A lower bound from overlapping impurity models for m-terphenyl in the Hubbard model

The molecule is C₁₈H₁₄, with the SMILES c1ccc(-c2cccc(-c3ccccc3)c2)cc1. Its 18 carbons, numbered in that order, have one π orbital each, and the 20 bonds are 1–2–…–15, 17–18, 1–18, 4–17, 5–16, 9–16 and 10–15. The Hamiltonian is H = −t Σ hᵢⱼ + U Σ nᵢ↑nᵢ↓, where hᵢⱼ = Σσ (c†ᵢσ cⱼσ + h.c.) hops along a bond. Here t = 1 and U = 1.5, so energies are in units of t.

We bound E₀, the lowest energy of this finite lattice model with 18 π electrons, by writing H as small impurity models plus free electrons.

Bounds are rounded outwards (lower ones down, upper ones up). Gaps and their percentages come from the printed numbers.

The Hückel levels are ±2.358, ±2.136, ±1.848, ±1.414, ±1.199, ±1 (twice), ±0.765 and ±0.662, so 18 free electrons close a shell below a gap of 1.324. The best determinant found gives −18.015 and a matrix-product state of bond dimension 320 gives E₀ ≤ −18.673. The difference, 0.658, serves as the correlation energy.

Let P be the spin-summed density matrix of free electrons at a temperature τ. For τ = 0.3, the best of seven tried for single atoms, the chemical potential is 0.00 and the occupations, each rounded from its full value, are over 1.99 (×3), 1.98, 1.96, 1.93 (×2), 1.86, 1.80, 0.20, 0.14, 0.07 (×2), 0.04, 0.02 and under 0.01 (×3). In P, atom i is tied to just one other orbital, its bath fᵢ ∝ Σ Pᵢⱼcⱼ over j ≠ i. Since 1.5n↑n↓ = 0.75(n − 1)² + 0.75(n − 1), we take from H, for each atom, the two-orbital piece 0.75(nᵢ − 1)² − vΣσ(c†ᵢσfᵢσ + h.c.), with fᵢ normalized. What remains has no interaction, and the lowest energies of all the parts add up to a lower bound, although the fᵢ overlap. A piece's lowest energy is 0.375 − √(0.140625 + 4v²). Below, fᵢ is row i of 100P, rounded and without its smallest entries, for the first of the equivalent atoms; v is tuned; and the slack is the piece's mean in the symmetry-averaged trial state less its bound.

atoms | fᵢ ∝ | v | energy ≥ | slack
1, 13 | 63c₂ + 63c₁₈ − 25c₄ + 7c₆ + 7c₁₆ − 5c₈ | 0.35 | −0.4192 | 0.041
2, 12, 14, 18 | 66c₃ + 63c₁ − 27c₁₇ − 5c₅ | 0.6 | −0.8823 | 0.019
3, 11, 15, 17 | 66c₂ + 58c₄ − 27c₁₈ − 12c₁₆ − 11c₆ + 7c₈ | 0.42 | −0.5450 | 0.031
4, 10 | 58c₃ + 58c₁₇ + 40c₅ − 25c₁ − 5c₇ − 5c₉ | 0.43 | −0.5633 | 0.039
5, 9 | 59c₁₆ + 57c₆ + 40c₄ − 24c₈ − 5c₂ − 5c₁₀ − 5c₁₈ | 0.47 | −0.6371 | 0.036
6, 8 | 65c₇ + 57c₅ − 24c₉ − 11c₃ − 11c₁₇ + 7c₁ + 7c₁₁ + 7c₁₅ − 5c₁₃ | 0.29 | −0.3157 | 0.054
7 | 65c₆ + 65c₈ − 26c₁₆ − 5c₄ − 5c₁₀ | 0.59 | −0.8632 | 0.020
16 | 59c₅ + 59c₉ − 26c₇ − 12c₃ − 12c₁₁ − 12c₁₅ − 12c₁₇ + 7c₁ + 7c₁₃ | 0.37 | −0.4546 | 0.037

The 18 pieces add up to at least −10.8976. H's one-body matrix less theirs has eigenvalues e = ±1.4581, ±1.1620, ±0.8668, ±0.4991, ±0.2996, ±0.0029 (twice), ±0.0020 and ±0.0003, and the remainder is Σ e(n − 1) over those orbitals. With 18 electrons Σ e(n − 1) is at least −8.588, so E₀ ≥ −8.588 − 10.8976 = −19.4856. The 18 pieces' slacks add up to 0.597, which is 73% of the 0.8126 between this and the upper bound. The pieces take so much hopping that the gap at the Fermi level shrinks from 1.324 to almost nothing in the remainder.

With P unrounded, τ sets how far the baths reach. A piece can also be a bond with its baths (orthogonalized to it and each other), any one-body terms and tuned shares of U. Each bound is found and verified in about 0.2 s for atoms and 0.8 s for bonds, and gaps are shares of the correlation energy.

τ | neighbours' share of Σ Pᵢⱼ², i ≠ j | E₀ ≥ from 18 atoms | gap | E₀ ≥ from 20 bonds | gap
0.1 | 87% | −19.562 | 135% | −18.968 | 45%
0.2 | 88% | −19.515 | 128% | −18.959 | 43%
0.3 | 90% | −19.447 | 118% | −18.949 | 42%
0.5 | 95% | −19.465 | 120% | −18.949 | 42%
0.7 | 97% | −19.639 | 147% | −18.959 | 43%
1 | 99% | −19.941 | 193% | −19.040 | 56%
2 | 99.9% | −20.360 | 256% | −19.193 | 79%

At τ = 0.3, the 26 connected triples with their baths (up to six orbitals, 35 s) give E₀ ≥ −18.754, a gap of 12%. Without baths, the bounds and gaps are −24.766 (926%) for atoms, −23.116 (675%) for bonds, −20.779 (320%) for triples and −19.515 (128%) for connected sets of four. At best, −18.754 ≤ E₀ ≤ −18.673. At other U, the best of those temperatures give:

U | best determinant | E₀ ≤ | τ | E₀ ≥ from atoms | gap | τ | E₀ ≥ from bonds | gap
0.5 | −22.515 | −22.588 | 0.2 | −22.695 | 147% | 0.1 | −22.621 | 45%
1 | −20.265 | −20.556 | 0.3 | −20.939 | 132% | 0.2 | −20.686 | 45%
2 | −15.765 | −16.941 | 0.5 | −18.104 | 99% | 0.7 | −17.339 | 34%
4 | −9.285 | −11.571 | 1 | −14.005 | 106% | 1 | −12.327 | 33%
8 | −4.901 | −6.478 | 2 | −9.035 | 162% | 2 | −7.214 | 47%